Quantum free energy of a crystal with the L1₂ structure at T = 1/10

An infinite crystal has lattice vectors (2, 0, 0), (0, 2, 0) and (0, 0, 2), with A of mass 3 at (0, 0, 0) and B of mass 1 at (0, 1, 1), (1, 0, 1), (1, 1, 0). Each pair along a unit vector n has energy ½κ(n·(u − u′))² in its displacements, with κ = 1 at distance √2 and κ = 1 at distance 2. With ħ and Boltzmann's constant 1, bound W, the excess of the quantum over the classical free energy per mode.

Bounds are rounded outwards (lower ones down, upper ones up), and the gaps between them come from the printed numbers.

W is the mean of g = T ln(sinh y/y), y = 5√x, over the eigenvalues x = ω² of D, the matrix of force constants with each row divided by the mass of its site. As a sum of T ln(1 + x/ν²) over Matsubara frequencies ν, g(x) has derivatives of alternating sign. Since (a − b)² ≤ 2a² + 2b² for each spring, x is at most twice the highest ω² of one atom with the rest clamped, so x ≤ 12.

Site A has six springs of 1 to mass 3 and twelve springs of 1 to mass 1, so its own block of D has eigenvalues 2, 2, 2 and it adds to tr D² 3×2² + 6×1/9 + 12×1/3 = 50/3.
Each of the three sites B has four springs of 1 to mass 3 and 14 springs of 1 to mass 1, so its own block of D has eigenvalues 6, 6, 6 and it adds to tr D² 3×6² + 4×1/3 + 14×1 = 370/3.

For k = 0, 1, …, the moments mₖ = ⟨xᵏ⟩ begin 1, 5, 290/9, 709/3, 50557/27, 93805/6, 395604911/2916. The means of (12 − x)xᵏ begin 7, 250/9, 451/3, 26015/27, 123041/18, 151465849/2916.

A Gauss, Radau or Lobatto rule replaces the spectrum by a few weighted nodes with the same moments up to order K, fixing none, one or both ends of x's range as nodes. The others are the roots of a polynomial that is orthogonal under the weight which vanishes at those ends. The rule integrates a Hermite interpolant of g, whose remainder has one sign, so rules with a node at 0 give lower bounds and the others upper bounds.
K = 1: Lobatto gives (7/12) g(0) + (5/12) g(12), so W ≥ 0.573.
   Gauss gives g(5), so W ≤ 0.808.
K = 2: Radau gives (13/58) g(0) + (45/58) g(58/9), so W ≥ 0.733.
   Radau gives (441/506) g(250/63) + (65/506) g(12) ≈ 0.6073 + 0.1770, so W ≤ 0.785.
K = 3: Lobatto gives 0.1556 g(0) + 0.7791 g(1353/250) + 0.06530 g(12) ≈ 0 + 0.661 + 0.090, so W ≥ 0.751.
   Gauss, from the roots of 585x² − 6093x + 11615, gives 0.5385 g(2.512) + 0.4615 g(7.903) ≈ 0.278 + 0.495, so W ≤ 0.773.
K = 4: Radau, from the roots of 34845x² − 424575x + 1089143, gives 0.08176 g(0) + 0.58185 g(3.6716) + 0.3364 g(8.513) ≈ 0 + 0.3856 + 0.3773, so W ≥ 0.7629.
   Radau, from the roots of 68217x² − 624195x + 1011923, gives 0.4407 g(2.106) + 0.5327 g(7.044) + 0.02662 g(12) ≈ 0.2019 + 0.5323 + 0.0367, so W ≤ 0.7709.
K = 5: Lobatto, from the roots of x² − 10.81315x + 23.83413, gives 0.05876 g(0) + 0.5040 g(3.083) + 0.42175 g(7.7297) + 0.015495 g(12) ≈ 0 + 0.2981 + 0.4460 + 0.0213, so W ≥ 0.7654.
   Gauss, from the roots of 1602924x³ − 26026353x² + 117752741x − 128961147, gives 0.31073 g(1.6133) + 0.487364 g(5.41636) + 0.201904 g(9.20715) ≈ 0.11836 + 0.41374 + 0.23742, so W ≤ 0.7696.

Gaps are relative to the last row's midpoint, W ≈ 0.769, and some odd K are skipped.
K | W ≥ | W ≤ | gap/W
6 | 0.7675 | 0.7693 | 0.23%
7 | 0.76806 | 0.76900 | 0.12%
8 | 0.76840 | 0.76891 | 0.066%
10 | 0.76862 | 0.76880 | 0.023%
12 | 0.768709 | 0.768769 | 0.0078%
These rules and 12 exact moments took 2 s. The Wigner–Kirkwood series begins with about 2.083 − 11.19 + 130.3 − 1935 ≈ −1814, with growing terms. At K = 8, knowing only x ≤ 24 gives W ≤ 0.76896, and having no ceiling W ≤ 0.76900, which multiply the gap by 1.1 and 1.2.

Doubling the mass of every A changes the moments to 1, 19/4, 2239/72, 5509/24, 523067/288, …, and K = 12 then gives 0.727595 ≤ W′ ≤ 0.727695. The reduced isotopic partition-function ratio r per A has ln r = 12(W − W′)/T, so 4.921 ≤ ln r ≤ 4.941, where Bigeleisen and Mayer's first-order formula gives 12.5.